Raising a lower bound with dressed operators: 8 electrons in 6 orbitals of isoxazole with its C2–H7 bond stretched to 2.25 Å

Isoxazole (C₃H₃NO, SMILES c1cnoc1, with its heavy atoms numbered from the left), with its C2–H7 bond stretched from 1.07 to 2.25 Å. Bond lengths in Å: C2–N 1.30. We keep 8 electrons in 6 atom-centred combinations of RHF/6-31G orbitals, and freeze the other 28. They are 1 = p(O), 2 = sp(N), 3 = p(C2), 4 = p(N), 5 = sp(C2→H7), 6 = s(H7).

Let a_p and b_p remove an up and a down electron from orbital p, and E_pq = a_p†a_q + b_p†b_q. Then H = Σ h_pq E_pq + ½ Σ (pq|rs) (E_pq E_rs − δ_qr E_ps) is defined by these rounded integrals, with h_pq = h_qp and (pq|rs) = (qp|rs) = (rs|pq). Any others are set to zero. That can drop small repulsion integrals, apart from their mean field, which we add to h. With that and the rounding, this H is only a model of the active space. Energies are in millihartree.
h11 = −2818, h22 = −3405, h33 = −2474, h44 = −3234, h55 = −2612, h66 = −1767, h13 = 18, h14 = −159, h25 = −30, h26 = 9, h34 = −124, h56 = −51
(11|11) = 723, (11|22) = 306, (11|33) = 239, (11|44) = 333, (11|55) = 211, (11|66) = 130, (22|22) = 791, (22|33) = 296, (22|44) = 641, (22|55) = 286, (22|66) = 172, (33|33) = 576, (33|44) = 335, (33|55) = 533, (33|66) = 227, (44|44) = 697, (44|55) = 310, (44|66) = 174, (55|55) = 668, (55|66) = 293, (66|66) = 631
(13|13) = 2, (14|14) = 3, (23|23) = 2, (24|24) = 85, (34|34) = 5, (35|35) = 53, (45|45) = 2, (56|56) = 7
(11|14) = 7, (11|26) = −2, (11|56) = −7, (22|13) = 4, (22|14) = 10, (22|25) = −4, (22|26) = 3, (22|34) = −14, (22|56) = −4, (33|13) = 10, (33|14) = −2, (33|34) = −10, (33|56) = −16, (44|13) = 5, (44|14) = 12, (44|34) = −11, (44|56) = −6, (55|13) = 10, (55|25) = −4, (55|34) = −12, (55|56) = −13, (66|13) = 3, (66|25) = −2, (66|26) = 2, (66|34) = −2, (66|56) = −12
(23|24) = −6, (23|35) = −4, (24|35) = 6, (24|45) = −6, (35|45) = −4

E₀ is the lowest energy of this finite-basis H for 8 electrons with total spin 0. ⟨H⟩ is linear in the moments γ_pq = ⟨E_pq⟩ and Γ(pq|rs) = ⟨E_pq E_rs⟩ − δ_qr γ_ps, the spin-free one- and two-electron reduced density matrices (RDMs). As H is real, we can take the state to be real, with γ_pq = γ_qp and Γ(pq|rs) = Γ(rs|pq) = Γ(qp|sr). Minimizing ⟨H⟩ over all values of the moments that meet a chosen set of necessary conditions is a semidefinite program, and gives a lower bound (the variational 2-RDM method, or bootstrap).

Our operators are the excitations E_pq, the triplet excitations M_pq = √6 b_p†a_q, the singlet pairs S_pq = b_q a_p + b_p a_q, the triplet pairs T_pq = √6 a_q a_p, the hole pairs S† and T†, and c_p = √2 a_p and c†. The square roots only clear fractions. Averaging a state over all directions of its spin leaves γ and Γ unchanged, so we always do so, for trial states too. Then γ and Γ determine the averages of our operators' products, through ⟨a_p†a_q⟩ = γ_pq/2, ⟨a_p†b_r†b_s a_q⟩ = [2Γ(pq|rs) + Γ(ps|rq)]/6 and ⟨a_p†a_r†a_s a_q⟩ = [Γ(pq|rs) − Γ(ps|rq)]/6, and the same with a and b exchanged.

The N-representability conditions that we impose are:
- Sum rules, two for the number of electrons and one for the total spin: Σ γ_pp = 8, Σ_r Γ(pq|rr) = 7γ_pq and Σ_r Γ(pr|rq) = −2γ_pq.
- The square O†O has ⟨O†O⟩ ≥ 0 for every real combination O of the operators in a chosen basis, so that their moment matrix ⟨A†B⟩ is positive semidefinite. It has a block for each type of operator, and the constant 1 counts as type E. Complete blocks give the P (S, T), Q (S†, T†) and G (E, M) conditions.

For a cubic operator O, the three-body terms cancel in the anticommutator {O†, O} = O†O + OO†, which we take as its square. So ⟨{O†, O}⟩ ≥ 0 is one more condition on the same moments (Erdahl). Cubic operators in the basis get blocks of their own, with entries ⟨{A†, B}⟩. The blocks Ec and Ma hold the products E_pq c_r (spin 1/2) and M_pq a_r (spin 3/2), and if complete they give the T2 condition. Sc and Ta hold S_pq c_r (spin 1/2) and T_pq a_r (spin 3/2), and give T1. Not all are independent, as S_pq c_r + S_qr c_p + S_rp c_q = 0.

This H is small enough to diagonalize, so we do that first. To make a trial state, we take the main kets of the exact lowest state, and optimize and round their amplitudes. This trial state, which we don't normalize, gives an upper bound. In its kets, pq creates the singlet pair a_p†b_q† + a_q†b_p†, and pp creates a_p†b_p†.
ψ = 500|11 22 34 56⟩ + 395|11 22 44 56⟩ + 257|11 22 33 56⟩ + 244|11 22 34 55⟩ + 239|11 22 44 55⟩ + 202|11 22 34 66⟩ − 157|13 22 44 56⟩ + 140|11 22 44 66⟩ + 131|11 22 33 66⟩ + 120|11 22 33 55⟩ + 107|14 22 33 56⟩ − 73|13 22 44 55⟩ − 68|11 26 44 55⟩ − 67|13 22 44 66⟩ + 59|11 22 35 46⟩ + 58|14 22 33 66⟩ + 48|14 22 33 55⟩ − 42|11 26 34 55⟩ + 32|11 25 44 66⟩ + 26|11 25 34 66⟩ + 26|22 33 44 56⟩ − 22|11 33 44 56⟩ − 19|16 22 35 44⟩ + 16|13 26 44 55⟩ − 15|11 26 33 55⟩ + 14|22 33 44 66⟩ − 13|11 22 33 44⟩ − 12|11 33 44 66⟩ + 11|22 33 44 55⟩ + 10|11 25 33 66⟩ − 10|11 33 44 55⟩ − 10|13 25 44 66⟩ − 7|11 22 55 66⟩ − 7|14 26 33 55⟩ + 5|14 25 33 66⟩ + 3|11 24 35 66⟩ − 3|11 25 33 44⟩ − 3|14 22 55 66⟩
Its energy is U ≈ −13809.838, and its correlation energy, counted from the determinant of its most occupied natural orbitals, is 94. The orbitals hold 1.91, 1.99, 0.90, 1.19, 1.05 and 0.96 electrons. By the gap we mean U minus the lower bound, and by a gain or loss a rise or fall of the lower bound. We also use E₀ to judge our progress and decide when to stop.

We start with every linear and quadratic operator in the basis. The bound is then −13812.87.

The solver's cost grows with the size of the moment matrix, so here we add dressed operators: fixed combinations of up to 4 terms, each of which takes only one row. To find candidates, we take the matrix that each cubic block would have if it were complete, as 1 − θ times its value at the minimizer plus θ times its value in ψ. We search it for small submatrices with a negative eigenvalue, and round the lowest eigenvectors of the most promising. There are three ways to use each: imposing only its own square, adding it to the basis as one operator, so that it can mix with the others in its block, and adding each of its terms separately. Each way includes the one before. At each step we try each candidate as one operator, and keep the one that gains most. Afterwards we compare the three ways for the winner and a random sample of the others. Choices are made before rounding, and ties or very near ties are broken arbitrarily. Gains, losses and computed bounds follow from the rounded gaps, so a very small gain or loss shows as zero. Moments, matrix entries, weights and other diagnostics are each rounded from unrounded values, so they can disagree in the last digits, or show as zero when small. Numbers are computed in floating point unless they are called proved. Proved bounds are rounded outwards, and the windows between them come from the printed numbers, as do percentages. By the minimizer we mean the optimal moments, taken near their analytic centre if they aren't unique.

The dual solution is a certificate: it writes ⟨H⟩ as the bound plus nonnegative terms, such as weighted squares. A term's slack is its value in ψ, so the slacks add up to the gap and show where the bound, or ψ, falls short. In a tight certificate, an operator's square can therefore have a large weight only if the operator nearly annihilates ψ. A certificate's split into squares isn't unique, so squares that we quote in different places can come from different splits. If a square averages to −v at the minimizer, forcing it up to zero should raise the bound by about kv²/2, where k is its stiffness. A new operator often gains more than that, since it allows other squares too. One extra solve gives the stiffness of every square: 1/k = gᵀ(∇²Φ)⁻¹g, where g is the gradient of that average with respect to the independent moments, and Φ = −μ Σ log det is the interior-point solver's barrier, summed over the blocks and scalar inequalities, at the central path's point with μ = gap/200.

Step 1. The gap is 3.03. We try 11 candidates, and show 5.
Slack in each block or other part of the certificate, leaving out any that rounds to zero: E 1.50, M 0.66, S 0.23, S† 0.44, T† 0.20.
Terms with most slack, taking at most one from each block: the square of E24 + 0.63 E53 + 0.61 E16 + 0.51 E64 + … with weight 34 has 0.7; the square of M13 − 0.84 M65 − 0.61 M55 − 0.6 M34 + … with weight 11 has 0.29; the square of S24† − 0.47 S46† + 0.43 S16† − 0.36 S36† + … with weight 38 has 0.15.
The minimizer has Γ(34|43) = 0.513 (0.496 in ψ; coefficient 5 in ⟨H⟩, counting every term with this moment) and Γ(35|64) = −0.339 (−0.326 in ψ; coefficient 0 in ⟨H⟩). For A = M43a4, B = M41a3, C = M63a6 and D = M64a5,
⟨{A†, A}⟩ = 3γ44 − Γ(33|44) − 2Γ(34|43) − 3Γ(44|44) = 0.093
⟨{A†, B}⟩ = Γ(13|34) − Γ(14|33) + 3Γ(14|44) = −0.217, ⟨{B†, B}⟩ = 3γ44 + Γ(11|33) − 2Γ(11|44) − Γ(13|31) − Γ(14|41) − 2Γ(33|44) − Γ(34|43) = 0.52
⟨{A†, C}⟩ = −Γ(44|66) − 2Γ(46|64) = 0.201, ⟨{B†, C}⟩ = Γ(14|66) + 2Γ(16|64) = 0.05, ⟨{C†, C}⟩ = 3γ66 − Γ(33|66) − 2Γ(36|63) − 3Γ(66|66) = 2.22
⟨{A†, D}⟩ = Γ(34|65) + 2Γ(35|64) = 0.073, ⟨{B†, D}⟩ = 0, ⟨{C†, D}⟩ = Γ(34|65) − Γ(35|64) = 1.09, ⟨{D†, D}⟩ = 3γ66 + Γ(44|55) − 2Γ(44|66) − Γ(45|54) − Γ(46|64) − 2Γ(55|66) − Γ(56|65) = 0.66
So O = A + 0.4B − 0.2C + 0.2D has ⟨{O†, O}⟩ = −0.029, against 0.012 in ψ.
θ | O | ⟨{O†, O}⟩ | in ψ | k | kv²/2 | gain from its square | as one operator | as separate terms
0 | M43a4 + 0.4 M41a3 − 0.2 M63a6 + 0.2 M64a5 | −0.029 | 0.012 | 1300 | 0.55 | 0.35 | 0.35 | 0.36
0 | M55a6 + 0.5 M65a6 − 0.1 M33a6 + 0.1 M44a5 | −0.025 | 0.011 | 2000 | 0.63 | 0.57 | 0.57 | 0.70
0 | S35c6 − 0.6 S36c5 + 0.2 S55c4 + 0.1 S36c2 | −0.036 | 0.015 | 630 | 0.41 | 0.42 | 0.42 | 0.45
0 | S35c6 − 0.8 S36c5 + 0.1 S36c2 | −0.028 | 0.024 | 400 | 0.16 | 0.16 | 0.16 | 0.22
0.7 | S66c5 + 0.5 S55c6 + 0.02 S34c6 | −0.0050 | 0.0010 | 1400 | 0.02 | 0.03 | 0.03 | 0.03
We keep M55a6 + 0.5 M65a6 − 0.1 M33a6 + 0.1 M44a5. To see why M65a6 and M44a5 go together, note that M65a6|11 22 35 46⟩ = −M44a5|11 22 34 56⟩. These kets have amplitudes 59 and 500 in ψ, so they cancel in M65a6 + 0.12 M44a5. Its square averages to 0.038 in ψ, against 0.054 for M65a6 alone.

Step 2. The gap is 2.455. We try 11 candidates, and show 5.
The minimizer has Γ(35|46) = 0.030 (0.009 in ψ; coefficient 0 in ⟨H⟩). For A = S66c5, B = S46c3 and C = S55c2,
⟨{A†, A}⟩ = 8 − 4γ55 − 8γ66 + 4Γ(55|66) + 4Γ(66|66) = 0.0119
⟨{A†, B}⟩ = 2Γ(35|46) = 0.060, ⟨{B†, B}⟩ = 4 − 2γ33 − 2γ44 − 2γ66 + Γ(33|44) + Γ(33|66) + 2Γ(44|66) + 2Γ(46|64) = 0.51
⟨{A†, C}⟩ = −4Γ(26|56) = 0.102, ⟨{B†, C}⟩ = 0, ⟨{C†, C}⟩ = 8 − 4γ22 − 8γ55 + 4Γ(22|55) + 4Γ(55|55) = 0.94
So O = A − 0.1B − 0.1C has ⟨{O†, O}⟩ = −0.0060, against 0.0037 in ψ.
θ | O | ⟨{O†, O}⟩ | in ψ | k | kv²/2 | gain from its square | as one operator | as separate terms
0 | E64c3 − 0.7 E63c4 − 0.3 E61c3 + 0.24 E63c1 | −0.015 | 0.021 | 540 | 0.061 | 0.064 | 0.064 | 0.071
0 | E46c5 − 0.7 E45c6 + 0.26 E35c5 + 0.1 E42c6 | −0.010 | 0.025 | 630 | 0.032 | 0.025 | 0.025 | 0.046
0 | M55a6 + 0.6 M22a6 − 0.2 M33a6 + 0.1 M34a5 | −0.014 | 0.0069 | 1900 | 0.19 | 0.226 | 0.474 | 0.547
0 | S66c5 − 0.6 S55c6 − 0.2 S55c2 − 0.1 S46c3 | −0.013 | 0.0075 | 1200 | 0.10 | 0.100 | 0.100 | 0.147
0 | S66c5 − 0.1 S46c3 − 0.1 S55c2 | −0.0060 | 0.0037 | 3800 | 0.068 | 0.069 | 0.069 | 0.077
We keep M55a6 + 0.6 M22a6 − 0.2 M33a6 + 0.1 M34a5. Note that M55a6|11 22 35 46⟩ = M33a6|11 22 34 56⟩. These kets have amplitudes 59 and 500 in ψ, so they cancel in M55a6 − 0.12 M33a6. Its square averages to 0.014 in ψ, against 0.034 for M55a6 alone.

Step 3. The gap is 1.981. We try 12 candidates, and show 5.
Slack by part: E 1.00, M 0.14, S 0.12, S† 0.39, T† 0.09, Ma 0.24.
Terms with most slack: the square of E55 − 0.64 E66 + 0.55 E33 − 0.54 + … with weight 92 has 0.37; the square of M55a6 + 0.36 M22a6 + 0.2 M65a6 − 0.16 M33a6 + … with weight 67 has 0.24.
The minimizer has Γ(35|46) = 0.035 (0.009 in ψ; coefficient 0 in ⟨H⟩) and Γ(26|65) = −0.197 (−0.185 in ψ; coefficient 0 in ⟨H⟩). For A = S55c6, B = S35c4, C = S56c2 and D = S35c1,
⟨{A†, A}⟩ = 8 − 8γ55 − 4γ66 + 4Γ(55|55) + 4Γ(55|66) = 0.0402
⟨{A†, B}⟩ = 2Γ(35|46) = 0.070, ⟨{B†, B}⟩ = 4 − 2γ33 − 2γ44 − 2γ55 + Γ(33|44) + 2Γ(33|55) + 2Γ(35|53) + Γ(44|55) = 0.50
⟨{A†, C}⟩ = 2γ25 − 2Γ(25|55) + 2Γ(26|65) = −0.353, ⟨{B†, C}⟩ = Γ(24|63) = −0.01, ⟨{C†, C}⟩ = 4 − 2γ22 − 2γ55 − 2γ66 + Γ(22|55) + Γ(22|66) + 2Γ(55|66) + 2Γ(56|65) = 3.19
⟨{A†, D}⟩ = 2Γ(16|35) = −0.024, ⟨{B†, D}⟩ = −2γ14 + Γ(14|33) + Γ(14|55) = 0.08, ⟨{C†, D}⟩ = Γ(12|36) = 0.00, ⟨{D†, D}⟩ = 4 − 2γ11 − 2γ33 − 2γ55 + Γ(11|33) + Γ(11|55) + 2Γ(33|55) + 2Γ(35|53) = 0.70
So O = A − 0.1B + 0.1C + 0.05D has ⟨{O†, O}⟩ = −0.0088, against 0.0075 in ψ.
θ | O | ⟨{O†, O}⟩ | in ψ | k | kv²/2 | gain from its square | as one operator | as separate terms
0 | M63a4 + 0.34 M61a3 + 0.1 M33a5 + 0.06 M43a6 | −0.0049 | 0.012 | 2000 | 0.024 | 0.026 | 0.112 | 0.130
0 | M63a4 + 0.34 M61a3 + 0.06 M33a5 | −0.0032 | 0.0090 | 3000 | 0.015 | 0.017 | 0.078 | 0.079
0.7 | M22a6 − 0.5 M22a5 | −0.0020 | 0.00024 | 7000 | 0.014 | 0.023 | 0.027 | 0.075
0 | S66c5 − 0.1 S46c3 − 0.1 S55c2 | −0.0067 | 0.0037 | 3400 | 0.076 | 0.081 | 0.081 | 0.093
0 | S55c6 − 0.1 S35c4 + 0.1 S56c2 + 0.05 S35c1 | −0.0088 | 0.0075 | 2800 | 0.11 | 0.102 | 0.102 | 0.116
We keep M63a4 + 0.34 M61a3 + 0.1 M33a5 + 0.06 M43a6. Note that M63a4|13 22 44 56⟩ = M61a3|11 22 34 56⟩ and M63a4|16 22 35 44⟩ = −M61a3|11 22 34 56⟩. In ψ, |13 22 44 56⟩, |16 22 35 44⟩ and |11 22 34 56⟩ have amplitudes −157, −19 and 500, so they cancel in M63a4 + 0.28 M61a3. Its square averages to 0.0086 in ψ, against 0.13 for M63a4 alone.

Step 4. The gap is 1.869. We try 11 candidates, and show 5.
The minimizer has Γ(35|46) = 0.024 (0.009 in ψ; coefficient 0 in ⟨H⟩). For A = S55c6, B = S35c4 and C = S56c2,
⟨{A†, A}⟩ = 8 − 8γ55 − 4γ66 + 4Γ(55|55) + 4Γ(55|66) = 0.0391
⟨{A†, B}⟩ = 2Γ(35|46) = 0.049, ⟨{B†, B}⟩ = 4 − 2γ33 − 2γ44 − 2γ55 + Γ(33|44) + 2Γ(33|55) + 2Γ(35|53) + Γ(44|55) = 0.50
⟨{A†, C}⟩ = 2γ25 − 2Γ(25|55) + 2Γ(26|65) = −0.348, ⟨{B†, C}⟩ = Γ(24|63) = −0.01, ⟨{C†, C}⟩ = 4 − 2γ22 − 2γ55 − 2γ66 + Γ(22|55) + Γ(22|66) + 2Γ(55|66) + 2Γ(56|65) = 3.19
So O = A − 0.1B + 0.1C has ⟨{O†, O}⟩ = −0.0032, against 0.0072 in ψ.
θ | O | ⟨{O†, O}⟩ | in ψ | k | kv²/2 | gain from its square | as one operator | as separate terms
0 | E64c3 − 0.7 E63c4 − 0.3 E61c3 + 0.24 E63c1 | −0.0054 | 0.021 | 480 | 0.007 | 0.007 | 0.007 | 0.009
0.7 | M22a6 − 0.5 M22a5 | −0.0017 | 0.00024 | 6800 | 0.010 | 0.016 | 0.022 | 0.061
0 | M63a4 + 0.23 M61a3 + 0.09 M61a4 + 0.05 M33a5 | −0.0012 | 0.0054 | 9300 | 0.007 | 0.007 | 0.013 | 0.048
0.7 | M22a6 − 0.3 M22a5 − 0.07 M52a6 − 0.06 M62a6 | −0.0024 | 0.00014 | 10000 | 0.029 | 0.040 | 0.042 | 0.109
0 | S55c6 − 0.1 S35c4 + 0.1 S56c2 | −0.0032 | 0.0072 | 4000 | 0.020 | 0.025 | 0.025 | 0.033
We keep M22a6 − 0.3 M22a5 − 0.07 M52a6 − 0.06 M62a6. Note that M22a6|11 25 34 66⟩ = M62a6|11 22 34 56⟩. These kets have amplitudes 26 and 500 in ψ, so they cancel in M22a6 − 0.052 M62a6. Its square averages to 0.00052 in ψ, against 0.0085 for M22a6 alone.

Step 5. The gap is 1.827. We try 9 candidates, and show 6.
The minimizer has Γ(56|66) = 0.3474 (0.3441 in ψ; coefficient −24 in ⟨H⟩). For A = S66c5, B = S55c6, C = S35c4 and D = S46c3,
⟨{A†, A}⟩ = 8 − 4γ55 − 8γ66 + 4Γ(55|66) + 4Γ(66|66) = 0.0150
⟨{A†, B}⟩ = 4γ56 − 4Γ(55|56) − 4Γ(56|66) = −0.0242, ⟨{B†, B}⟩ = 8 − 8γ55 − 4γ66 + 4Γ(55|55) + 4Γ(55|66) = 0.039
⟨{A†, C}⟩ = −2Γ(36|46) = 0.005, ⟨{B†, C}⟩ = 2Γ(35|46) = 0.047, ⟨{C†, C}⟩ = 4 − 2γ33 − 2γ44 − 2γ55 + Γ(33|44) + 2Γ(33|55) + 2Γ(35|53) + Γ(44|55) = 0.50
⟨{A†, D}⟩ = 2Γ(35|46) = 0.047, ⟨{B†, D}⟩ = −2Γ(35|45) = 0.002, ⟨{C†, D}⟩ = γ56 − Γ(33|56) − Γ(35|63) − Γ(44|56) − Γ(45|64) = −0.04, ⟨{D†, D}⟩ = 4 − 2γ33 − 2γ44 − 2γ66 + Γ(33|44) + Γ(33|66) + 2Γ(44|66) + 2Γ(46|64) = 0.52
So O = A + 0.6B − 0.1C − 0.1D has ⟨{O†, O}⟩ = −0.0069, against 0.0066 in ψ.
θ | O | ⟨{O†, O}⟩ | in ψ | k | kv²/2 | gain from its square | as one operator | as separate terms
0 | E64c3 − 0.73 E63c4 − 0.33 E61c3 + 0.24 E63c1 | −0.0010 | 0.021 | 390 | <0.001 | 0.000 | 0.000 | 0.000
0 | M35a6 + 0.16 M42a6 | −0.0029 | 0.0015 | 9600 | 0.040 | 0.043 | 0.043 | 0.045
0 | M35a6 − 0.5 M12a6 | −0.0023 | 0.0023 | 8600 | 0.023 | 0.029 | 0.029 | 0.041
0 | S66c5 + 0.6 S55c6 − 0.1 S35c4 − 0.1 S46c3 | −0.0069 | 0.0066 | 640 | 0.015 | 0.022 | 0.022 | 0.029
0 | S66c5 + 0.6 S55c6 + 0.04 S34c6 + 0.03 S34c5 | −0.0072 | 0.0037 | 690 | 0.018 | 0.028 | 0.028 | 0.029
0.7 | S66c5 + 0.6 S55c6 + 0.02 S34c6 + 0.01 S34c5 | −0.0047 | 0.0011 | 790 | 0.009 | 0.014 | 0.014 | 0.029
We keep M35a6 + 0.16 M42a6. Note that M35a6|11 26 44 55⟩ = M42a6|11 22 34 56⟩. These kets have amplitudes −68 and 500 in ψ, so they cancel in M35a6 + 0.14 M42a6. Its square averages to 0.0013 in ψ, against 0.028 for M35a6 alone.

Step 6. The gap is 1.784. We try 7 candidates, and show 5.
The minimizer has Γ(44|55) = 1.271 (1.266 in ψ) and Γ(33|66) = 0.902 (0.891 in ψ). For A = M45a6, B = M35a6 and C = M63a6,
⟨{A†, A}⟩ = 3γ44 − 2Γ(44|55) − 2Γ(44|66) − Γ(45|54) − Γ(46|64) + Γ(55|66) − Γ(56|65) = 0.0085
⟨{A†, B}⟩ = 3γ34 − 2Γ(34|55) − 2Γ(34|66) − Γ(35|54) − Γ(36|64) = −0.0182, ⟨{B†, B}⟩ = 3γ33 − 2Γ(33|55) − 2Γ(33|66) − Γ(35|53) − Γ(36|63) + Γ(55|66) − Γ(56|65) = 0.030
⟨{A†, C}⟩ = −2Γ(35|46) − Γ(36|45) = −0.081, ⟨{B†, C}⟩ = −3Γ(35|36) = 0.00, ⟨{C†, C}⟩ = 3γ66 − Γ(33|66) − 2Γ(36|63) − 3Γ(66|66) = 2.21
So O = A + 0.6B + 0.04C has ⟨{O†, O}⟩ = −0.0055, against 0.0043 in ψ.
θ | O | ⟨{O†, O}⟩ | in ψ | k | kv²/2 | gain from its square | as one operator | as separate terms
0 | M45a6 + 0.5 M35a6 + 0.04 M63a6 | −0.0053 | 0.0042 | 3400 | 0.048 | 0.076 | 0.082 | 0.093
0 | M45a6 + 0.6 M35a6 + 0.04 M63a6 | −0.0055 | 0.0043 | 2500 | 0.038 | 0.067 | 0.074 | 0.093
0 | M45a6 + 0.6 M35a6 + 0.04 M64a5 | −0.0038 | 0.0030 | 2500 | 0.018 | 0.033 | 0.036 | 0.044
0 | S66c5 + 0.6 S55c6 + 0.05 S34c6 + 0.03 S34c5 | −0.0071 | 0.0052 | 590 | 0.015 | 0.022 | 0.022 | 0.024
0.7 | S66c5 + 0.6 S55c6 + 0.02 S34c6 + 0.01 S34c5 | −0.0046 | 0.0011 | 690 | 0.007 | 0.010 | 0.010 | 0.024
We keep M45a6 + 0.5 M35a6 + 0.04 M63a6.

Step 7. The gap is 1.702. We try 7 candidates, and show 4.
For A = S66c5, B = S56c2, C = S34c6 and D = S44c5,
⟨{A†, A}⟩ = 8 − 4γ55 − 8γ66 + 4Γ(55|66) + 4Γ(66|66) = 0.0156
⟨{A†, B}⟩ = 2γ26 + 2Γ(25|56) − 2Γ(26|66) = 0.211, ⟨{B†, B}⟩ = 4 − 2γ22 − 2γ55 − 2γ66 + Γ(22|55) + Γ(22|66) + 2Γ(55|66) + 2Γ(56|65) = 3.19
⟨{A†, C}⟩ = −2Γ(35|46) − 2Γ(36|45) = −0.094, ⟨{B†, C}⟩ = −Γ(23|54) − Γ(24|53) = 0.01, ⟨{C†, C}⟩ = 4 − 2γ33 − 2γ44 − 2γ66 + 2Γ(33|44) + Γ(33|66) + 2Γ(34|43) + Γ(44|66) = 2.49
⟨{A†, D}⟩ = 4Γ(46|46) = −0.028, ⟨{B†, D}⟩ = −2Γ(24|64) = −0.01, ⟨{C†, D}⟩ = 2Γ(34|65) = 1.49, ⟨{D†, D}⟩ = 8 − 8γ44 − 4γ55 + 4Γ(44|44) + 4Γ(44|55) = 1.60
So O = A − 0.07B + 0.06C − 0.04D has ⟨{O†, O}⟩ = −0.0031, against 0.0027 in ψ.
θ | O | ⟨{O†, O}⟩ | in ψ | k | kv²/2 | gain from its square | as one operator | as separate terms
0 | E64c3 − 0.73 E63c4 − 0.34 E61c3 + 0.23 E63c1 | −0.0013 | 0.021 | 450 | <0.001 | 0.001 | 0.001 | 0.001
0 | M35a6 + 0.15 M42a6 | −0.00010 | 0.0013 | 75000 | <0.001 | 0.002 | 0.003 | 0.003
0 | S66c5 − 0.07 S56c2 + 0.06 S34c6 − 0.04 S44c5 | −0.0031 | 0.0027 | 5300 | 0.025 | 0.035 | 0.035 | 0.037
0 | S66c5 − 0.07 S56c2 + 0.04 S34c6 | −0.0018 | 0.0027 | 6000 | 0.010 | 0.015 | 0.015 | 0.017
We keep S66c5 − 0.07 S56c2 + 0.06 S34c6 − 0.04 S44c5.

Step 8. The gap is 1.667. We try 7 candidates, and show 5.
The minimizer has Γ(66|66) = 0.157 (0.152 in ψ). For A = M65a6, B = M22a5 and C = M33a5,
⟨{A†, A}⟩ = 3γ66 − Γ(55|66) − 2Γ(56|65) − 3Γ(66|66) = 0.0488
⟨{A†, B}⟩ = Γ(22|66) + 2Γ(26|62) = 0.0328, ⟨{B†, B}⟩ = 3γ22 − 3Γ(22|22) − Γ(22|55) − 2Γ(25|52) = 0.0332
⟨{A†, C}⟩ = Γ(33|66) + 2Γ(36|63) = 0.210, ⟨{B†, C}⟩ = −Γ(22|33) − 2Γ(23|32) = −0.003, ⟨{C†, C}⟩ = 3γ33 − 3Γ(33|33) − Γ(33|55) − 2Γ(35|53) = 2.18
So O = A − 0.9B − 0.1C has ⟨{O†, O}⟩ = −0.0041, against 0.0046 in ψ.
θ | O | ⟨{O†, O}⟩ | in ψ | k | kv²/2 | gain from its square | as one operator | as separate terms
0 | E64c3 − 0.7 E63c4 − 0.33 E61c3 + 0.24 E63c1 | −0.0053 | 0.021 | 600 | 0.008 | 0.008 | 0.008 | 0.010
0.7 | M22a5 − M65a6 + 0.13 M33a5 + 0.07 M43a6 | −0.0066 | 0.0020 | 3600 | 0.078 | 0.079 | 0.106 | 0.165
0 | M65a6 − 0.9 M22a5 − 0.1 M33a5 | −0.0041 | 0.0046 | 3500 | 0.029 | 0.028 | 0.034 | 0.092
0 | S66c5 + 0.13 S26c5 + 0.05 S34c6 − 0.03 S44c5 | −0.000062 | 0.0023 | 20000 | <0.001 | 0.000 | 0.004 | 0.005
0 | S55c6 + 0.2 S55c2 − 0.1 S35c4 + 0.03 S35c1 | −0.0025 | 0.0065 | 3700 | 0.012 | 0.015 | 0.016 | 0.026
We keep M22a5 − M65a6 + 0.13 M33a5 + 0.07 M43a6.

Step 9. The gap is 1.561. We try 8 candidates, and show 5.
The minimizer has Γ(56|66) = 0.3458 (0.3441 in ψ; coefficient −24 in ⟨H⟩). For A = S66c5, B = S55c6 and C = S36c4,
⟨{A†, A}⟩ = 8 − 4γ55 − 8γ66 + 4Γ(55|66) + 4Γ(66|66) = 0.0143
⟨{A†, B}⟩ = 4γ56 − 4Γ(55|56) − 4Γ(56|66) = −0.0246, ⟨{B†, B}⟩ = 8 − 8γ55 − 4γ66 + 4Γ(55|55) + 4Γ(55|66) = 0.0409
⟨{A†, C}⟩ = 2Γ(36|45) = 0.045, ⟨{B†, C}⟩ = −2Γ(35|45) = −0.007, ⟨{C†, C}⟩ = 4 − 2γ33 − 2γ44 − 2γ66 + Γ(33|44) + 2Γ(33|66) + 2Γ(36|63) + Γ(44|66) = 0.93
So O = A + 0.6B − 0.04C has ⟨{O†, O}⟩ = −0.0023, against 0.0014 in ψ.
θ | O | ⟨{O†, O}⟩ | in ψ | k | kv²/2 | gain from its square | as one operator | as separate terms
0 | M35a6 + 0.6 M45a6 − 0.1 M32a6 + 0.02 M64a6 | −0.0026 | 0.0018 | 10000 | 0.034 | 0.043 | 0.063 | 0.077
0 | M35a6 + 0.8 M45a6 − 0.1 M32a6 | −0.0021 | 0.0030 | 5700 | 0.013 | 0.017 | 0.033 | 0.035
0 | S66c5 + 0.6 S55c6 + 0.05 S34c6 − 0.04 S44c5 | −0.0035 | 0.0019 | 3000 | 0.018 | 0.033 | 0.045 | 0.054
0 | S66c5 + 0.6 S55c6 − 0.04 S36c4 | −0.0023 | 0.0014 | 3100 | 0.008 | 0.018 | 0.046 | 0.050
0.7 | S66c5 + 0.55 S55c6 − 0.03 S36c4 − 0.02 S45c3 | −0.0025 | 0.00082 | 3600 | 0.011 | 0.023 | 0.054 | 0.054
We keep M35a6 + 0.6 M45a6 − 0.1 M32a6 + 0.02 M64a6.

Step 10. The gap is 1.498. We try 7 candidates, and show 5.
The minimizer has Γ(56|66) = 0.3462 (0.3441 in ψ; coefficient −24 in ⟨H⟩). For A = S66c5, B = S55c6 and C = S36c4,
⟨{A†, A}⟩ = 8 − 4γ55 − 8γ66 + 4Γ(55|66) + 4Γ(66|66) = 0.0158
⟨{A†, B}⟩ = 4γ56 − 4Γ(55|56) − 4Γ(56|66) = −0.0252, ⟨{B†, B}⟩ = 8 − 8γ55 − 4γ66 + 4Γ(55|55) + 4Γ(55|66) = 0.0432
⟨{A†, C}⟩ = 2Γ(36|45) = 0.049, ⟨{B†, C}⟩ = −2Γ(35|45) = −0.005, ⟨{C†, C}⟩ = 4 − 2γ33 − 2γ44 − 2γ66 + Γ(33|44) + 2Γ(33|66) + 2Γ(36|63) + Γ(44|66) = 0.93
So O = A + 0.6B − 0.05C has ⟨{O†, O}⟩ = −0.0012, against 0.0017 in ψ.
θ | O | ⟨{O†, O}⟩ | in ψ | k | kv²/2 | gain from its square | as one operator | as separate terms
0 | M45a6 + 0.1 M54a6 − 0.08 M42a6 − 0.06 M53a5 | −0.0015 | 0.0026 | 14000 | 0.016 | 0.018 | 0.035 | 0.056
0 | M35a6 + 0.16 M42a6 − 0.14 M53a6 − 0.1 M63a5 | −0.0012 | 0.0024 | 12000 | 0.009 | 0.012 | 0.033 | 0.036
0 | M35a6 + 0.16 M42a6 − 0.05 M53a6 | −0.00037 | 0.0017 | 26000 | 0.002 | 0.003 | 0.015 | 0.016
0 | S66c5 + 0.6 S55c6 − 0.05 S36c4 | −0.0012 | 0.0017 | 3100 | 0.002 | 0.006 | 0.029 | 0.032
0 | S66c5 + 0.6 S55c6 − 0.06 S46c3 − 0.04 S35c4 | −0.0012 | 0.0018 | 2700 | 0.002 | 0.004 | 0.029 | 0.032
We keep M45a6 + 0.1 M54a6 − 0.08 M42a6 − 0.06 M53a5.

With 10 dressed operators, the bound is −13811.301 and the gap is 1.463. We stop here to keep the program small. The operators' squares alone would leave a gap of 1.733, and their separate terms (25 operators) would leave 1.284.
For comparison, a greedy search with up to 10 plain operators, which also adds many operators at once and prunes them, picks these, with the gap after each: M33a6, M34a5, M44a5, M55a6 and M65a6 → 2.004; M22a6 → 1.871; M43a6 → 1.796; M61a3 and M63a4 → 1.655; M61a4 → 1.619.

Completing every cubic block would leave a gap of 0.111.

The sum-of-squares certificate for the conditions that we chose, rounded to rational numbers and verified in exact arithmetic, proves E₀ ≥ −13811.302. These are some of its main squares:
weight | operator | slack
152 | E66 − 0.39 E44 + 0.32 E43 − 1.11 + … | 0.34
127 | E55 + 0.88 E33 + 0.52 E43 − 1.73 + … | 0.28
105 | S14† + 0.48 S44† + 0.39 S13† + 0.17 S34† + … | 0.002
30 | S55† + 0.67 S56† + 0.42 S66† + 0.23 S33† + … | 0.05
20 | S33 − 0.98 S34 + 0.51 S44 + 0.39 S13 + … | 0.07
18 | M13 + 0.91 M14 − 0.26 M33 − 0.26 M66 + … | 0.02
The operator E44 − 1.2 E43 takes an electron from the antibonding combination of p(N) and p(C2), φ4 − 1.2φ3 (where φ_p is orbital p), which holds only 0.16 electrons. So its square averages to only 0.35 in ψ, against 1.7 for E44 alone.

With the trial state, we have proved −13811.302 ≤ E₀ ≤ −13809.838, a window of 1.464, or 1.6% of ψ's correlation energy. Our earlier diagonalization gave E₀ ≈ −13809.895, so the lower bound is off by 1.407 and the upper by 0.057.